Frustrating spins 1/2 on a 10-site fragment of the body-centred cubic lattice

All 10 sites have spin s = 1/2. H = Σ J Sᵢ·Sⱼ over 17 bonds:
J = 1 on 1–3, 1–4, 2–7, 4–6, 4–9, 5–7, 7–10, 8–10
J = −1 on 4–7
J = x on 1–2, 1–5, 2–6, 3–7, 4–8, 5–9, 6–10, 9–10
As x rises from 0, bound the first point x* at which the ground state's total spin changes.

Bounds are rounded outwards (lower ones down, upper ones up), and the intercepts and slopes of the states' lines are rounded up. Percentages come from the printed bounds.

Write H = A + xB. For x ≤ 0, Lieb–Mattis applies to the sublattices {1,2,5,6,9,10} and {3,4,7,8}, of spins 6×1/2 = 3 and 4×1/2 = 2, so S = 1. Let E be the lowest energy with S = 1, and F that of the other 5 sectors. Certified diagonalization (<0.1 s) gives, at x = 0:
S | multiplets | energy ≥ | slope ⟨B⟩ ≤
0 | 42 | −3.691 | −0.808
1 | 90 | −3.793 | 0.743
2 | 75 | −3.067 | 1.268
3 | 35 | −2.255 | 1.029
4 | 9 | −0.336 | 1.741
The one sector left out has energy ≥ 1.749.

Split B into solvable pieces, with S(…) summing spins:
  0.5 S₁·S(2,5) ≥ −0.5×(1/2)×(1 + 1) = −0.5; likewise S₁₀·S(6,9)
  0.5 S₂·S(1,6) ≥ −0.5×(1/2)×(1 + 1) = −0.5; likewise S₅·S(1,9), S₆·S(2,10) and S₉·S(5,10)
  S₃·S₇ ≥ −(1/2)×(1/2 + 1) = −0.75; likewise S₄·S₈
Pairs in several pieces get their full J: 2×0.5 = 1 on 1–2, 2–6 (and pairs equivalent by symmetry). So B ≥ −2×0.5 − 4×0.5 − 2×0.75 = −4.5. By Weyl, F ≥ −3.691 − 4.5x while E's state at x = 0 gives E ≤ −3.792 + 0.743x, so x* ≥ 0.101/5.243 ≥ 0.0192.

E and F are concave, so they lie above their chords and below their states' lines ⟨A⟩ + x⟨B⟩. The spin holds while one of E's lines is under F's chords, and has changed once one of F's lines is under E's chords. A coarse scan first finds the spin changed at x = 0.5, so start there.
x = 0.5: E ≥ −4.158 with line −3.151 − 2.011x, and F ≥ −4.501 (S = 0) with line −3.32 − 2.36x.
  −3.792 + 0.743x minus F's chord is −0.101 at 0 and 1.0805 at 0.5, so x* ≥ 0.5×0.101/1.1815 ≥ 0.042.
  −3.32 − 2.36x minus E's chord is 0.473 at 0 and −0.342 at 0.5, so x* ≤ 0.5×0.473/0.815 ≤ 0.30.
x = 0.2: E ≥ −3.751 with line −3.662 − 0.439x, and F ≥ −3.919 (S = 0) with line −3.623 − 1.471x.
  −3.792 + 0.743x minus F's chord is −0.101 at 0 and 0.2756 at 0.2, so x* ≥ 0.2×0.101/0.3766 ≥ 0.053.
  −3.623 − 1.471x minus E's chord is 0.17 at 0 and −0.1662 at 0.2, so x* ≤ 0.2×0.17/0.3362 ≤ 0.102.
x = 0.08: E ≥ −3.748 with line −3.776 + 0.361x, and F ≥ −3.766 (S = 0) with line −3.68 − 1.069x.
  −3.776 + 0.361x minus F's chord is −0.085 at 0 and 0.01888 at 0.08, so x* ≥ 0.08×0.085/0.10388 ≥ 0.0654.
  −3.68 − 1.069x minus E's chord is 0.113 at 0 and −0.01752 at 0.08, so x* ≤ 0.08×0.113/0.13052 ≤ 0.0693.
x = 0.067: E ≥ −3.7528 with line −3.7816 + 0.4315x, and F ≥ −3.7523 (S = 0) with line −3.6834 − 1.0265x.
  [0, 0.067] is safe: at worst, at 0.067, −3.7526 < −3.7523.
  −3.7816 + 0.4315x minus F's chord is −0.0003895 at 0.067 and 0.01892 at 0.08, so x* ≥ 0.067 + 0.013×0.0003895/0.0193095 ≥ 0.06726.
  −3.6834 − 1.0265x minus E's chord is 0.0006245 at 0.067 and −0.01752 at 0.08, so x* ≤ 0.067 + 0.013×0.0006245/0.0181445 ≤ 0.06745.

So 0.06726 ≤ x* ≤ 0.06745. The width is 0.28% of the lower end, and Weyl's bound reached 29% of that end. To first order in x, S = 0 would cross at (−3.691 + 3.793)/(0.743 + 0.808) ≈ 0.0658. Classical spins start to cant near 0.0799. Further diagonalization finds a ground state with S = 0 at x = 0.0676, 0.5, 1, 1.5, 2, 3, 5 and 10.